Weighted Anderson clusters for the spin-(½, ½, 1, ½, ½) Heisenberg chain of linked pentagons

Each cell n ∈ ℤ has spins aₙ, bₙ, cₙ, dₙ and fₙ of lengths ½, ½, 1, ½ and ½ (ħ = 1), and

H = Σₙ [aₙ·bₙ + bₙ·dₙ + dₙ·fₙ + aₙ·cₙ + cₙ·fₙ + 1.5 fₙ·aₙ₊₁].

Bound the ground-state energy per cell, e, by sharing each coupling among its copies in a finite cluster, equally and then optimally.

Gaps come from the printed, rounded bounds.

If the translates of K add up to H, then e is at least K's lowest level. All bounds are verified and rounded outwards. On the consecutive sites a₁, b₁, c₁, d₁, f₁, a₂, b₂ (written a₁…b₂), equal shares give

K = (1/2) (a₁·b₁ + a₂·b₂) + b₁·d₁ + d₁·f₁ + a₁·c₁ + c₁·f₁ + (3/2) f₁·a₂.

The sectors of K begin at −3.5074 for total spin 0 (9 multiplets), −3.220 for 1 (19), −2.437 for 2 (15), −0.843 for 3 (6) and 2.125 for 4 (1). So e ≥ −3.508.

The lowest multiplet has ⟨a₁·b₁⟩ = 0.01 and ⟨a₂·b₂⟩ = −0.55. To first order, moving part of a positive coupling to a copy with a higher mean raises the level. Optimizing and rounding gives

K = a₁·b₁ + b₁·d₁ + d₁·f₁ + a₁·c₁ + c₁·f₁ + 1.5 f₁·a₂.

The sectors of K begin at −3.295 for total spin 0, −3.295 for 1, −2.751 for 2, −0.822 for 3 and 2.125 for 4. So e ≥ −3.295. These shares leave b₂ out altogether.

Matrix-product states of bond dimension χ give e ≤ −2.600 (χ = 2), −3.026 (χ = 4), −3.039 (χ = 8) and −3.045 (χ = 16 to 48). For 12 of the 28 clusters tried, picked by their results, the table has the lower bound with equal shares, that level's total spin, and the bound with optimized shares. A gap is the distance to −3.045 as a fraction of |e| ≈ 3.045.

cluster | spins | states | equal shares | total spin | gap | optimized | gap | time
a₁…a₂ | 6 | 96 | −3.295 | ½ | 8.2% | −3.295 | 8.2% | 0.02 s
a₁…b₂ | 7 | 192 | −3.508 | 0 | 15% | −3.295 | 8.2% | 0.05 s
d₁…f₂ | 7 | 192 | −3.508 | 0 | 15% | −3.295 | 8.2% | 0.05 s
f₁…a₃ | 7 | 192 | −3.098 | 1 | 1.7% | −3.098 | 1.7% | 0.02 s
b₁…c₂ | 7 | 288 | −3.391 | ½ | 11% | −3.391 | 11% | 0.02 s
c₁…d₂ | 7 | 288 | −3.391 | ½ | 11% | −3.391 | 11% | 0.02 s
d₁…a₃ | 8 | 384 | −3.384 | ½ | 11% | −3.098 | 1.7% | 0.07 s
c₁…a₃ | 9 | 1152 | −3.291 | ½ | 8.1% | −3.098 | 1.7% | 0.1 s
a₁…f₂ | 10 | 2304 | −3.273 | 0 | 7.5% | −3.095 | 1.6% | 0.3 s
a₁…a₃ | 11 | 4608 | −3.173 | ½ | 4.2% | −3.074 | 0.95% | 0.3 s
f₁…a₄ | 12 | 9216 | −3.108 | 0 | 2.1% | −3.071 | 0.85% | 0.8 s
d₁…a₄ | 13 | 18432 | −3.279 | ½ | 7.7% | −3.071 | 0.85% | 2 s

So −3.071 ≤ e ≤ −3.045. The lower bound comes from the row d₁…a₄, whose shares are listed below. The cluster b₁…c₂, which cuts a₁·b₁, a₁·c₁ on the left and b₂·d₂, c₂·f₂ on the right, leaves an optimized gap of 0.346, which is 6.5 times the 0.053 of f₁…a₃, which cuts d₁·f₁, c₁·f₁ on the left and a₃·b₃, a₃·c₃ on the right.

On d₁…a₄, the rounded shares below, listed from left to right, prove e ≥ −3.071. At the optimum, some state of the lowest level gives all copies of a term one mean. The means are uncertified.

term | copies' means at equal shares | new shares | common mean at the optimum | trial state
aₙ·bₙ | −0.13, −0.14 | 0.44, 0.56 | −0.090 | −0.084
bₙ·dₙ | −0.72, −0.72 | 0.5, 0.5 | −0.719 | −0.723
dₙ·fₙ | −0.67, −0.01, −0.02 | 0.01, 0.55, 0.44 | −0.088 | −0.084
aₙ·cₙ | −0.88, −0.90 | 0.37, 0.63 | −0.831 | −0.848
cₙ·fₙ | −0.94, −0.77 | 0.64, 0.36 | −0.831 | −0.848
fₙ·aₙ₊₁ | −0.26, −0.20, −0.43 | 0.24, 1.03, 0.23 | −0.341 | −0.306

With coupling J on fₙ·aₙ₊₁, the cluster a₁…b₂ has these rounded best shares. The upper bounds use χ ≤ 16.

J | equal-share bound | shares of aₙ·bₙ | e ≥ | e ≤
0.375 | −3.211 | 1, 0 | −2.858 | −2.842
0.75 | −3.267 | 1, 0 | −2.948 | −2.879
2.25 | −3.887 | 1, 0 | −3.760 | −3.332
3 | −4.344 | 1, 0 | −4.270 | −3.708